Bounds on the lowest ⁴T₁ level of three electrons on four charges 3/4 (regular tetrahedron, R = 2.5 bohr)

Three electrons move in the continuum around fixed point charges: X(1), X(2), X(3) and X(4) form a regular tetrahedron of edge R, where R = 2.5. In atomic units Ĥ = h₁ + h₂ + h₃ + 1/r₁₂ + 1/r₁₃ + 1/r₂₃, with h = −∇²/2 − (3/4)/r_X(1) − (3/4)/r_X(2) − (3/4)/r_X(3) − (3/4)/r_X(4). Energies omit the Coulomb energy among the centres, 6·(9/16)/2.5 = 1.35. The point group is Td, with X(1) at (0.88, 0.88, 0.88), X(2) at (−0.88, −0.88, 0.88), X(3) at (0.88, −0.88, −0.88) and X(4) at (−0.88, 0.88, −0.88). In the sector ⁴T₁ (transforming like z(x² − y²)), the levels are E₀ ≤ E₁ ≤ …, with each multiplet counted once. Enclose E₀.

Bounds are rounded outwards (lower ones and ρ down, upper ones up). Percentage gaps come from the printed numbers.

The states of h below −0.229 are counted by the eigenvalues above 1 of its Birman–Schwinger kernel. Expanding that in 1540 Sturmians, with a bound on the rest, shows that eigenvalue number 30 is at most 0.93, so there are only 29: 4×a₁ + 6×t₂ + 2×e + t₁. Gaussian orbitals |i⟩ approximate those, and 2×a₁ + 2×t₂ + e more allow for correlation. Bounds on their residuals prove h ≥ Σ eᵢ|i⟩⟨i| − 0.229(1 − P), where P projects on all 39. These are the main ones used below, with their radius about the centre of charge and their e:

orbital | √⟨r²⟩ | e
1a₁ | 1.75 | −1.3773
1t₂ | 2.41 | −0.9102
2a₁ | 4.05 | −0.5858
2t₂ | 3.83 | −0.5034
1e | 4.0 | −0.4738
3t₂ | 5.4 | −0.4186

Without repulsion a configuration has its bare energy, the sum of its e. Bazley's projection restores part of the repulsion: by Cauchy–Schwarz, 1/r₁₂ is at least the operator that is (Q r₁₂ Q)⁻¹ on a set Q of orbital pairs and 0 elsewhere. One use of it is to split Ĥ into pairs, as half the sum of hᵢ + hⱼ + 2/rᵢⱼ. Each term is then above −1.639 (³T₂) as a triplet. That gives (3/2)(−1.639) ≥ −2.459 for quartets, whose three pairs are all triplets. With the three projected repulsions kept together, a state with an electron outside P is only known to lie above the other two electrons' bound plus that electron's −0.229. That is a ceiling on the bounds, at −1.945 − 0.229 = −2.174 for quartets. With all pairs in Q, the sectors with the lowest bounds are:

sector | lowest configuration | bare | configurations | E₀ ≥
⁴T₁ | 1a₁ (1t₂)² | −1.3773 − 0.9102 − 0.9102 = −3.1977 | 1120 | −2.224
⁴T₂ | 1a₁ 1t₂ 2a₁ | −1.3773 − 0.9102 − 0.5858 = −2.8733 | 1178 | ceiling
⁴A₁ | 1a₁ 1t₂ 2t₂ | −1.3773 − 0.9102 − 0.5034 = −2.7909 | 408 | ceiling
⁴E | 1a₁ 1t₂ 2t₂ | −1.3773 − 0.9102 − 0.5034 = −2.7909 | 744 | ceiling
⁴A₂ | (1t₂)³ | −0.9102 − 0.9102 − 0.9102 = −2.7306 | 349 | ceiling

The next bare energies in ⁴T₁ are 1a₁ 1t₂ 2t₂ at −2.7909, 1a₁ 1t₂ 1e at −2.7613 and 1a₁ 1t₂ 3t₂ at −2.7061. With Q limited to pairs of the lowest orbitals (41 s in all), the ceiling and the first two levels' bounds are:

orbitals | ⁴T₁ ceiling | E₀ ≥ | E₁ ≥
4 | −2.196 | −2.471 | −2.441
5 | −2.191 | −2.466 | −2.436
8 | −2.189 | −2.434 | −2.379
13 | −2.185 | −2.243 | −2.242
18 | −2.184 | −2.241 | −2.236
29 | −2.182 | −2.238 | ceiling
33 | −2.179 | −2.233 | ceiling
39 | −2.174 | −2.224 | ceiling

For a normalized ψ of K symmetrized correlated Gaussians, λ = ⟨Ĥ⟩ is an upper bound and r = (Ĥ − λ)ψ is the residual. If λ < ρ ≤ E₁, then (Ĥ − E₀)(Ĥ − ρ) ≥ 0, which gives Temple's E₀ ≥ λ − ‖r‖²/(ρ − λ). Even with half its kinetic energy, h is certified to stay above −1.68. So with T the electrons' kinetic energy and any s > 0, Ĥ + c ≥ (T + s)/2 for c = 5.04 + s/2. Dividing the product by Ĥ + c discounts the residual's short wavelengths, and gives the weighted bound E₀ ≥ λ − μ(ρ + c)/(ρ − λ) for a certified μ ≥ 2⟨r|(T + s)⁻¹|r⟩. Both norms are rounded up far enough to cover the rounding of λ.

⁴T₁ has ρ = −2.174, s = 1 and c = 5.54:

K | λ | ‖r‖² | μ | Temple's bound | weighted bound | seconds
1 | −2.142 | 0.395 | 0.103 | no bound | no bound | 0.3
2 | −2.184 | 0.330 | 0.0492 | −35.2 | −18.745 | 0.6
4 | −2.200 | 0.234 | 0.0262 | −11.20 | −5.592 | 1.3
8 | −2.210 | 0.178 | 0.0120 | −7.16 | −3.332 | 3.1
16 | −2.2146 | 0.103 | 0.00361 | −4.76 | −2.5139 | 9.2
32 | −2.2160 | 0.0645 | 0.00120 | −3.76 | −2.3122 | 32
64 | −2.2164 | 0.0383 | 0.000321 | −3.120 | −2.2419 | 120

In the last row ρ − λ = 0.0424, so the weighted bound subtracts 0.000321·3.366/0.0424 ≤ 0.0255.

Here are the lower bounds together. In brackets is each one's gap to the best upper bound, relative to the mean electron repulsion (0.875 for ⁴T₁).

method | ⁴T₁
bare | −3.1977 (112%)
pairs | −2.459 (28%)
Bazley, 39 orbitals | −2.224 (0.87%)
Temple | −3.120 (103%)
weighted | −2.2419 (2.9%)
E₀ ∈ | [−2.224, −2.2164]

Adding 1.35 for the centres puts ⁴T₁ below −0.866, at least 0.022 below separated centres with one 1s electron on a charge 3/4, one 1s electron on another charge 3/4 and one 1s electron on another charge 3/4 (−9/32 − 9/32 − 9/32 = −0.84375), which is not the only way to break up. The lowest quartet is ⁴T₁, as the same methods give at least −2.174 in every other sector. The last trial functions have these means, which are not bounds (Σ runs over the electrons or their pairs, and equivalent centres are averaged):

state | kinetic energy | r₁₂ | Σ1/rᵢⱼ | Σ1/r_X(1)
⁴T₁ | 1.205 | 3.94 | 0.875 | 1.432